Ground-space overlaps and the gap of a qubit chain with a matrix-product ground state

On an infinite chain with the states |0⟩, |1⟩, Ω has amplitudes ⋯A(s₁)A(s₂)⋯, where
A(0) = [[2,2,0], [1,3,0], [0,0,1]]
A(1) = [[0,0,3], [0,0,1], [1,1,0]]
In H = Σhᵢ, each h projects 4 adjacent sites on the kernel of their density matrix in Ω. Bound the bulk gap Δ.

All bounds are rounded outwards (lower ones down, upper ones up). Percentages come from the printed bounds.

The entries of A(s₁)A(s₂)A(s₃)A(s₄) give the 4-site states that occur in Ω:
(1,1): 86|0000⟩ + 28|0011⟩ + 8|0101⟩ + 24|0110⟩ + 3|1001⟩ + 9|1010⟩ + 33|1100⟩ + 12|1111⟩
(1,2): 170|0000⟩ + 28|0011⟩ + 8|0101⟩ + 40|0110⟩ + 3|1001⟩ + 15|1010⟩ + 63|1100⟩ + 12|1111⟩
(1,3): 108|0001⟩ + 28|0010⟩ + 8|0100⟩ + 32|0111⟩ + 3|1000⟩ + 12|1011⟩ + 42|1101⟩ + 12|1110⟩
(2,1): 85|0000⟩ + 26|0011⟩ + 6|0101⟩ + 18|0110⟩ + |1001⟩ + 3|1010⟩ + 11|1100⟩ + 4|1111⟩
(2,2): 171|0000⟩ + 26|0011⟩ + 6|0101⟩ + 30|0110⟩ + |1001⟩ + 5|1010⟩ + 21|1100⟩ + 4|1111⟩
(2,3): 106|0001⟩ + 26|0010⟩ + 6|0100⟩ + 24|0111⟩ + |1000⟩ + 4|1011⟩ + 14|1101⟩ + 4|1110⟩
(3,1): |0001⟩ + 3|0010⟩ + 11|0100⟩ + 4|0111⟩ + 43|1000⟩ + 14|1011⟩ + 4|1101⟩ + 12|1110⟩
(3,2): |0001⟩ + 5|0010⟩ + 21|0100⟩ + 4|0111⟩ + 85|1000⟩ + 14|1011⟩ + 4|1101⟩ + 20|1110⟩
(3,3): |0000⟩ + 4|0011⟩ + 14|0101⟩ + 4|0110⟩ + 54|1001⟩ + 14|1010⟩ + 4|1100⟩ + 16|1111⟩
They span 9 of 16 dimensions. Products of length 4 span all 3×3 matrices and 6 sites have exactly 9 zero-energy states. So on any longer stretch those differ only by their end indices, and Ω is the infinite chain's only one.

Lower bounds. Let εₘ be the least nonzero level of m consecutive terms with open ends. Terms more than 3 apart commute, so their products are ≥ 0, and ‖h‖ ≤ 1. Squaring the block and adding its translates, as Knabe did, then gives Δ ≥ (mεₘ − 3²)/(m − 3), which no length below makes positive. A semidefinite program also looks for a γ for which H² − γH splits into positive m-term pieces and positive distant products, so Δ ≥ γ.
m | largest matrix | εₘ ≥ | unknowns in the program | γ | seconds
4 | 64 | 0.0380 | 784 | fails (≈ −0.40) | 0.5
5 | 128 | 0.0618 | – | not run | 0.02
6 | 256 | 0.0844 | – | not run | 0.08
7 | 512 | 0.1063 | – | not run | 0.4
8 | 1024 | 0.1279 | – | not run | 3

The transfer map E(X) = ΣA(s)XA(s)ᵀ is [[4,4,4,4,9], [2,6,2,6,3], [2,2,6,6,3], [1,3,3,9,1], [1,1,1,1,1]] on X₁₁,X₁₂,X₂₁,X₂₂,X₃₃ and [[2,2,3,3], [1,3,1,1], [3,3,2,2], [1,1,1,3]] on X₁₃,X₂₃,X₃₁,X₃₂. From (x + 1)(x − 2)(x − 4)(x² − 9x + 10)(x⁴ − 22x³ + 89x² − 8x − 80) = 0 its top eigenvalue is λ = 16.72, with left eigenvector L = [[1,1.888,0], [1.888,3.648,0], [0,0,1.525]] and right R = [[1,0.8996,0], [0.8996,0.8584,0], [0,0,0.2326]]. The next in modulus is 7.70, so the correlation length is 1.29.

Inner products of n-site ground states are entries of Eⁿ, here block by block:
E²: [[45,69,69,109,73], [33,69,53,113,51], [33,53,69,113,51], [26,56,56,122,37], [10,16,16,26,17]]; [[18,22,17,23], [9,15,9,11], [17,23,18,22], [9,11,9,15]]
E³: [[638,1132,1132,2062,1001], [540,1042,978,1932,827], [540,978,1042,1932,827], [487,955,955,1911,729], [147,263,263,483,229]]; [[132,176,133,179], [71,101,71,93], [133,179,132,176], [71,93,71,101]]
They fix δ = ‖G_XY G_YZ − G_XYZ‖, where G projects on the zero-energy states of adjacent stretches X, Y, Z. Following Fannes, Nachtergaele and Werner, cover the chain by blocks XY of m terms, s = |X| = |Z| sites apart. Each is at least εₘ(1 − G), and those projectors add up to an operator with gap at least 1 − 2δ. Averaging over the s placements gives Δ ≥ (s/m)εₘ(1 − 2δ):
4+3+4 sites: δ ≤ 0.462, Δ ≥ (4/4)·0.0380·0.076 ≥ 0.00288
4+4+4 sites: δ ≤ 0.185, Δ ≥ (4/5)·0.0618·0.63 ≥ 0.0311
5+4+5 sites: δ ≤ 0.18, Δ ≥ (5/6)·0.0844·0.64 ≥ 0.0450
5+5+5 sites: δ ≤ 0.0654, Δ ≥ (5/7)·0.1063·0.8692 ≥ 0.0659
6+5+6 sites: δ ≤ 0.0635, Δ ≥ (6/8)·0.1279·0.873 ≥ 0.0837
Nachtergaele's martingale method instead sorts an excitation by the leftmost site Z at which it leaves the ground space. If YZ has n sites and m terms, X is infinite and δ√n < 1, then Δ ≥ εₘ(1 − δ√n)²/m:
∞+6+1 sites: δ ≤ 0.0592, δ√7 ≤ 0.157, Δ ≥ 0.0380·0.843²/4 ≥ 0.00675
∞+7+1 sites: δ ≤ 0.0267, δ√8 ≤ 0.076, Δ ≥ 0.0618·0.924²/5 ≥ 0.0105
∞+8+1 sites: δ ≤ 0.0122, δ√9 ≤ 0.037, Δ ≥ 0.0844·0.963²/6 ≥ 0.0130
∞+9+1 sites: δ ≤ 0.00555, δ√10 ≤ 0.018, Δ ≥ 0.1063·0.982²/7 ≥ 0.0146
∞+10+1 sites: δ ≤ 0.00255, δ√11 ≤ 0.009, Δ ≥ 0.1279·0.991²/8 ≥ 0.0157

One site has density matrix [[0.915,0], [0,0.085]]. A single mode Σₓe^(ikx)(Oₓ − ⟨O⟩)Ω is orthogonal to Ω, so Δ is at most its energy f/S, where f and S are the Fourier sums over all x of ⟨O₀†HOₓ⟩ and of the connected Cₓ = ⟨O₀†Oₓ⟩. Cₓ and S come from unrounded values. Leaving out each O that repeats a bound:
O | ⟨O⟩ | C₀, C₁, C₂ | f | k | S | Δ ≤
|0⟩⟨0| | 0.915 | 0.0774, 0.0352, 0.00195 | 0.0631 + 0.00104 cos k − 0.0228 cos 2k + 0.00387 cos 3k | 0 | 0.154 | 0.294
|0⟩⟨1| | 0 | 0.0846, 0.0200, 0.0423 | 0.143 − 0.0451 cos k + 0.109 cos 2k + 0.0283 cos 3k | 0 | 0.285 | 0.826
|1⟩⟨0| | 0 | 0.915, 0.0200, 0.0423 | 1.730 − 0.8782 cos k − 0.1577 cos 2k + 0.04386 cos 3k | 0 | 1.116 | 0.662
Optimizing a plane wave of one tensor that replaces the A's on 1, 2, 3, 4, 5, 6 sites (9, 18, 36, 72, 144, 288 parameters, 0.8 s) gives Δ ≤ 0.273, 0.271, 0.271, 0.271, 0.270, 0.270 at k = 0.

So 0.0837 ≤ Δ ≤ 0.270, a width of 69% of the upper bound. Overlapping blocks reach 31% of the upper bound, and the martingale method 5.8%.